Bazley's bounds for two electrons on a 3-sphere

Two electrons on the surface of a 3-sphere in ℝ⁴ have H = −½(∇₁² + ∇₂²) + V, with V = 0.5/r along the chord r, for unit radius. For a radius of 0.5 bohr the energy is E/0.25 hartree. E is the lowest level of symmetry ¹S, whose states are functions of r alone.

Bounds are rounded outwards (lower ones down, upper ones up). Gaps and other percentages come from the printed numbers.

Write the state as f(r) times the free state with orbital momenta 0 and 0. On f, H = K + V, and means ⟨…⟩ have the weight r²(4 − r²)^(1/2) on [0, 2]. Here Krᵏ = ¼k(k + 4) rᵏ − k(k + 1) rᵏ⁻², so Kr² = −6 + 3r² and Kr⁴ = −20r² + 8r⁴. ⟨Krᵏ⟩ = 0 and ⟨r⟩ = μ = (64/15)/π ≈ 1.358122 give ⟨r⁻¹⟩ = (5/8)μ, ⟨r²⟩ = 2, ⟨r³⟩ = (16/7)μ, ⟨r⁴⟩ = 5, ⟨r⁵⟩ = (128/21)μ, ⟨r⁶⟩ = 14, ⟨r⁷⟩ = (4096/231)μ, ⟨r⁸⟩ = 42 and ⟨r⁹⟩ = (163840/3003)μ.

K has eigenfunctions f₀ = 1, f₁ = 1 − (1/2)r² and f₂ = 1 − (4/3)r² + (1/3)r⁴, at 0, 3 and 8, and ⟨f₁²⟩ = ⟨1 − r² + (1/4)r⁴⟩ = 1 − 2 + 5/4 = 1/4 and ⟨f₂²⟩ = ⟨1 − (8/3)r² + (22/9)r⁴ − (8/9)r⁶ + (1/9)r⁸⟩ = 1 − 16/3 + 110/9 − 112/9 + 14/3 = 1/9. If P projects on the first n, Schwarz's inequality gives Bazley's V ≥ P(PV⁻¹P)⁻¹P. K plus this smaller operator is an n × n matrix with all other levels untouched, so its levels are lower bounds. V⁻¹ = r/0.5 needs
⟨f₀|r|f₀⟩ = ⟨r⟩ = μ
⟨f₀|r|f₁⟩ = ⟨r − (1/2)r³⟩ = μ − (8/7)μ = −(1/7)μ
⟨f₁|r|f₁⟩ = ⟨r − r³ + (1/4)r⁵⟩ = μ − (16/7)μ + (32/21)μ = (5/21)μ
⟨f₀|r|f₂⟩ = ⟨r − (4/3)r³ + (1/3)r⁵⟩ = μ − (64/21)μ + (128/63)μ = −(1/63)μ
⟨f₁|r|f₂⟩ = ⟨r − (11/6)r³ + r⁵ − (1/6)r⁷⟩ = μ − (88/21)μ + (128/21)μ − (2048/693)μ = −(5/99)μ
⟨f₂|r|f₂⟩ = ⟨r − (8/3)r³ + (22/9)r⁵ − (8/9)r⁷ + (1/9)r⁹⟩ = μ − (128/21)μ + (2816/189)μ − (32768/2079)μ + (163840/27027)μ = (15/143)μ.
Normalized, V⁻¹ ≈ [[2.716, −0.7761, −0.1293], [−0.7761, 2.587, −0.8231], [−0.1293, −0.8231, 2.564]], which is inverted before rounding.
n = 1 gives the level 0.5/(μ) ≈ 0.368 < 3, so E ≥ 0.368.
For n = 2, inverting and adding K gives [[0.4027, 0.1208], [0.1208, 3.4228]], with lowest eigenvalue 1.91275 − √(1.51005² + 0.1208²) ≈ 0.398 < 8, so E ≥ 0.397.
For n = 3, inverting and adding K gives [[0.413, 0.145, 0.067], [0.145, 3.482, 0.162], [0.067, 0.162, 8.445]], with lowest eigenvalue 0.406 < 15, so E ≥ 0.405.

From above, ⟨1/r − (1/2)r⟩ = (5/8)μ − (1/2)μ = (1/8)μ and ⟨1/r − r + (1/4)r³⟩ = (5/8)μ − μ + (4/7)μ = (11/56)μ give the Ritz matrix [[0.424, 0.170], [0.170, 3.534]], with lowest eigenvalue 1.979 − √(1.555² + 0.170²) ≈ 0.415. Here are the bounds on E, with gaps relative to V's shift of this level, about 0.414.
n | lower | upper | gap
1 | 0.368 | 0.425 | 14%
2 | 0.397 | 0.416 | 4.6%
4 | 0.4087 | 0.4138 | 1.2%
8 | 0.4121 | 0.4136 | 0.36%
16 | 0.41314 | 0.41351 | 0.089%
32 | 0.413412 | 0.413506 | 0.023%
The last step divides the gap by 0.089/0.023 ≈ 3.9 ≈ 2^2.0, and 99% of the rest is the lower bound's, measured from the middle of the final enclosure. Even functions miss the cusp f′(0)/f(0) = 1/4. Inner projections and Rayleigh–Ritz on 6 powers of r, odd ones included (20 ms), give 0.4135046215 ≤ E ≤ 0.4135046236.